BH⁵⁺ at a bond length of 1.5: a moment bootstrap for the energy, and which identities to add

An electron moves around two fixed nuclei on the z axis: A, of charge 5, at z = −0.75, and B, of charge 1, at z = 0.75. The boron nucleus is A, not B. The electron's distances are a from A and b from B. E is the ground-state energy. In atomic units, without the constant Coulomb energy between A and B,
  H = −∇²/2 + V, with V = −5/a − 1/b.
A large variational calculation gives E ≈ −13.1674 (computed), and the continuum starts at 0. The task is to prove a lower bound without a basis set.

Use the prolate spheroidal coordinates λ = 2(a + b)/3 and μ = 2(a − b)/3, and let p = λ² − μ², so that λ ≥ 1, −1 ≤ μ ≤ 1 and V = 16μ/(3p) − 8λ/p. The lowest state is unique and has no nodes, so it is a function of λ and μ. With Δ = ∇²,
  |∇λ|² = 16(λ² − 1)/(9p), |∇μ|² = 16(1 − μ²)/(9p), ∇λ·∇μ = 0, Δλ = 32λ/(9p), Δμ = −32μ/(9p).

Let ψ be the lowest state, ⟨X⟩ the mean of X with weight |ψ|², and g = ∇ ln ψ. For any function f, ⟨f(H − E)⟩ = 0, which after integrating by parts reads
  ⟨f|g|²/2 + f(V − E) − Δf/4⟩ = 0.
For any vector field Y, integrating by parts gives
  ⟨Y·g + div Y/2⟩ = 0,
where div(h∇v) = ∇h·∇v + hΔv. Here Y and ∇f must stay bounded near the charges, have no jumps, and grow at most like a power, so that no boundary term is left. The bootstrap keeps a few of these identities, forgets that they come from a wave function, and allows any probability distribution of the configuration and of g that satisfies them. The bound is the lowest energy of any allowed distribution. An identity that this distribution already satisfies can't improve it alone. One that it violates may not either, if other distributions tie with it. To prove a bound, add the identities with multipliers, so that f and Y become sums. Completing the square in g gives
  ⟨f(V − E) − Δf/4 + div Y/2 − |Y|²/(2f)⟩ ≤ 0, provided that f ≥ 0.
So if the function in these brackets is nowhere negative with E₀ in place of E, then (E − E₀)⟨f⟩ ≥ 0, and E ≥ E₀. “Proved” means that this was verified rigorously for all configurations by Bernstein subdivision. Proved bounds are rounded down, and the gaps and their percentages come from the bounds and E as printed. Limits are for ε → 0⁺, and a vanishing probability can still add to a mean that is large there. The distributions are rounded, so they meet even the kept identities only to within about 3% of their terms.

Each round scans a list of 17 simple identities for single additions, taking each f with its matching Y. It also looks for groups, by adding all the identities up to some degree and, if they gain, dropping the least useful in turn. It sets aside additions that gain too little, are numerically doubtful, or would bring more than 6 new identities or 17 in all. Of the rest it keeps the one with the largest estimate of ln(old gap/new gap)/(n + 1), even if another has a better bound. Here n is the number of identities added, and the gap is to the computed E. Any other additions shown are picked afterwards, and only if their bounds are worse and don't nearly tie. The tests on the distributions also come afterwards, and play no part in the choice.

Start with (1) and (2):
  (1) f = 1: ⟨|g|²⟩/2 + 16⟨μ/p⟩/3 − 8⟨λ/p⟩ − E = 0.
  (2) Y = ∇λ: ⟨∇λ·g⟩ + 16⟨λ/p⟩/9 = 0.
With f = 1 and Y = 7.5∇λ, E ≥ −50 is proved, which leaves a gap of 37 to the computed E.
The allowed distribution with the lowest energy is about this one (computed), which no wave function has:
  probability 1 at λ = 1/ε + 1, μ = 0 (far away, in the midplane), with g = −7.5∇λ
  probability 15ε at λ = 1, μ = ε − 1 (at A), with g = −7.5∇λ

Round 1. Some of the candidate identities, tested on this distribution with E = −50:
  (3) Y = μ∇μ: ⟨μ∇μ·g⟩ + 8⟨1/p⟩/9 − 8⟨μ²/p⟩/3 = 0.
    Here the left side is 0 + 6.7 − 20.0 ≈ −13.3.
  (4) Y = ∇μ: ⟨∇μ·g⟩ − 16⟨μ/p⟩/9 = 0.
    Here the left side is 0 + 13.3 ≈ 13.3.
Adding identities to those kept so far would give (computed):
  (3): E ≥ −14.7
  (4): E ≥ −18.0
  (3) and (4): E ≥ −13.4
Keep (3) and (4). With f = 1 and Y = 3.81∇λ + (3.03 − 0.73μ)∇μ, E ≥ −13.46 is proved, which leaves a gap of 0.29.
The allowed distribution with the lowest energy is about this one (computed), which no wave function has:
  probability 0.967 at λ = 1.14, μ = −0.88 (0.20 from A), with g = −3.81∇λ − 3.67∇μ
  probability 0.033 at λ = 1.14, μ = 1 (on the axis, 0.11 from B), with g = −3.81∇λ − 2.3∇μ

Round 2. Some of the candidate identities, tested on this distribution with E = −13.46:
  (5) f = λ: ⟨λ|g|²⟩/2 − 8⟨λ/p⟩/9 − 8⟨λ²/p⟩ + 16⟨λμ/p⟩/3 − E⟨λ⟩ = 0.
    Here the left side is 14.3 − 2.0 − 20.3 − 9.2 + 15.3 ≈ −1.9.
  (6) Y = λ∇λ: ⟨λ∇λ·g⟩ + 8⟨λ²/p⟩/3 − 8⟨1/p⟩/9 = 0.
    Here the left side is −4.51 + 6.76 − 1.73 ≈ 0.52.
  (7) Y = μ²∇μ: ⟨μ²∇μ·g⟩ + 16⟨μ/p⟩/9 − 32⟨μ³/p⟩/9 = 0.
    Here the left side is −2.10 − 2.68 + 4.07 ≈ −0.71.
  (8) f = μ: ⟨μ|g|²⟩/2 + 8⟨μ/p⟩/9 − 8⟨λμ/p⟩ + 16⟨μ²/p⟩/3 − E⟨μ⟩ = 0.
    Here the left side is −10.2 − 1.3 + 13.8 + 8.2 − 11.0 ≈ −0.5.
  (9) Y = μ∇λ: ⟨μ∇λ·g⟩ + 16⟨λμ/p⟩/9 = 0.
    Here the left side is 3.06 − 3.06 ≈ 0.00.
  (10) Y = λ∇μ: ⟨λ∇μ·g⟩ − 16⟨λμ/p⟩/9 = 0.
    Here the left side is −3.09 + 3.06 ≈ −0.03.
Adding identities to those kept so far would give (computed):
  (5) and (6): no gain (meaning under about 1% of what is left to gain)
  (7): E ≥ −13.217
  (8) and (9): E ≥ −13.229
  (9): no gain
  (10): no gain
Keep (7). With f = 1 and Y = 3.774∇λ + (3.3437 − 0.74μ − 0.35μ²)∇μ, E ≥ −13.219 is proved, which leaves a gap of 0.052.
The allowed distribution with the lowest energy is about this one (computed), which no wave function has:
  probability 0.756 at λ = 1.141, μ = −0.77 (0.28 from A), with g = −3.77∇λ − 3.71∇μ
  probability 0.24 at λ = 1.14, μ = −1 (on the axis, 0.11 from A), with g = −3.77∇λ − 3.73∇μ
  probability 0.004 at λ = 1.14, μ = 1 (on the axis, 0.11 from B), with g = −3.77∇λ − 2.25∇μ

Round 3. Some of the candidate identities, tested on this distribution with E = −13.219:
  (5) as above.
    Here the left side is 14.2 − 1.9 − 19.6 − 9.8 + 15.1 ≈ −2.0.
  (6) as above.
    Here the left side is −4.33 + 6.52 − 1.67 ≈ 0.52.
  (10) as above.
    Here the left side is −3.27 + 3.26 ≈ −0.01.
  (8) as above.
    Here the left side is −10.2 − 1.4 + 14.7 + 7.7 − 10.8 ≈ 0.0.
  (9) as above.
    Here the left side is 3.24 − 3.26 ≈ −0.02.
  (11) Y = μ²∇λ: ⟨μ²∇λ·g⟩ + 16⟨λμ²/p⟩/9 = 0.
    Here the left side is −2.91 + 2.93 ≈ 0.02.
  (12) f = λ²: ⟨λ²|g|²⟩/2 + 8⟨1/p⟩/9 − 8⟨λ²/p⟩/3 − 8⟨λ³/p⟩ + 16⟨λ²μ/p⟩/3 − E⟨λ²⟩ = 0.
    Here the left side is 16.2 + 1.7 − 6.5 − 22.3 − 11.2 + 17.2 ≈ −4.9.
Adding identities to those kept so far would give (computed):
  (5) and (6): no gain
  (10): no gain
  (6), (8), (9), (11) and (12): E ≥ −13.191
  (8) and (9): E ≥ −13.208
Keep (6), (8), (9), (11) and (12). Leaving one of them out would give, for example (computed):
  (6), (8), (9) and (12) alone: E ≥ −13.197
  (8), (9), (11) and (12) alone: E ≥ −13.208
With f = 1 − 0.397μ + 0.006λ² and Y = (3.709 + 0.106λ − 1.5μ − 0.03μ²)∇λ + (3.2957 − 1.95μ − 0.2μ²)∇μ, E ≥ −13.192 is proved, which leaves a gap of 0.025.
The allowed distribution with the lowest energy is about this one (computed), which no wave function has:
  probability 0.446 at λ = 1.047, μ = −0.76 (0.22 from A), with g = −3.78∇λ − 3.56∇μ
  probability 0.29 at λ = 1.509, μ = −0.74 (0.58 from A), with g = −3.8∇λ − 3.54∇μ
  probability 0.26 at λ = 1.148, μ = −1 (on the axis, 0.11 from A), with g = −3.77∇λ − 3.59∇μ
  probability 0.004 at λ = 2.2, μ = 1 (on the axis, 0.90 from B), with g = −3.82∇λ − 1.81∇μ
  probability 0.028ε at λ = 1 + ε, μ = 1 (at B), with g = −3.75∇λ − 1.88∇μ

Round 4. Some of the candidate identities, tested on this distribution with E = −13.192:
  (5) as above.
    Here the left side is 14.7 − 1.9 − 19.4 − 9.6 + 16.0 ≈ −0.2.
  (13) f = λμ: ⟨λμ|g|²⟩/2 + 16⟨λμ²/p⟩/3 − 8⟨λ²μ/p⟩ − E⟨λμ⟩ = 0.
    Here the left side is −11.8 + 8.6 + 16.5 − 12.8 ≈ 0.5.
  (14) Y = λμ∇λ: ⟨λμ∇λ·g⟩ + 8⟨λ²μ/p⟩/3 − 8⟨μ/p⟩/9 = 0.
    Here the left side is 4.00 − 5.49 + 1.40 ≈ −0.09.
  (15) Y = λ²∇λ: ⟨λ²∇λ·g⟩ + 32⟨λ³/p⟩/9 − 16⟨λ/p⟩/9 = 0.
    Here the left side is −6.3 + 10.0 − 3.7 ≈ 0.0.
  (16) f = λμ²: ⟨λμ²|g|²⟩/2 − 8⟨λ/p⟩/9 + 16⟨λμ²/p⟩/9 − 8⟨λ²μ²/p⟩ + 16⟨λμ³/p⟩/3 − E⟨λμ²⟩ = 0.
    Here the left side is 10.0 − 1.9 + 2.9 − 14.8 − 7.6 + 10.8 ≈ −0.6.
  (17) Y = λμ²∇λ: ⟨λμ²∇λ·g⟩ + 8⟨λ²μ²/p⟩/3 − 8⟨μ²/p⟩/9 = 0.
    Here the left side is −3.59 + 4.93 − 1.26 ≈ 0.08.
  (10) as above.
    Here the left side is −3.13 + 3.19 ≈ 0.06.
Adding identities to those kept so far would give (computed):
  (5), (13), (14), (15), (16) and (17): E ≥ −13.1826
  (16) and (17): E ≥ −13.1890
  (15): no gain
  (10): E ≥ −13.1900
Keep (5), (13), (14), (15), (16) and (17). Leaving one of them out would give, for example (computed):
  (5), (13), (14), (15) and (16) alone: E ≥ −13.1892
  (5), (13), (14), (15) and (17) alone: E ≥ −13.1897
With f = 1 − 0.17λ − 0.199μ + 0.066λ² − 0.16λμ − 0.1λμ² and Y = (3.66205 − 0.484λ − 0.79μ + 0.23λ² − 0.7λμ − 0.06μ² − 0.5λμ²)∇λ + (2.95197 − 1.864μ − 0.56μ²)∇μ, E ≥ −13.1831 is proved, which leaves a gap of 0.016.
One more round was tried, but did not end in a better proved bound.

With 16 identities, the gap is 0.043% of the first one, and 0.12% of the binding energy.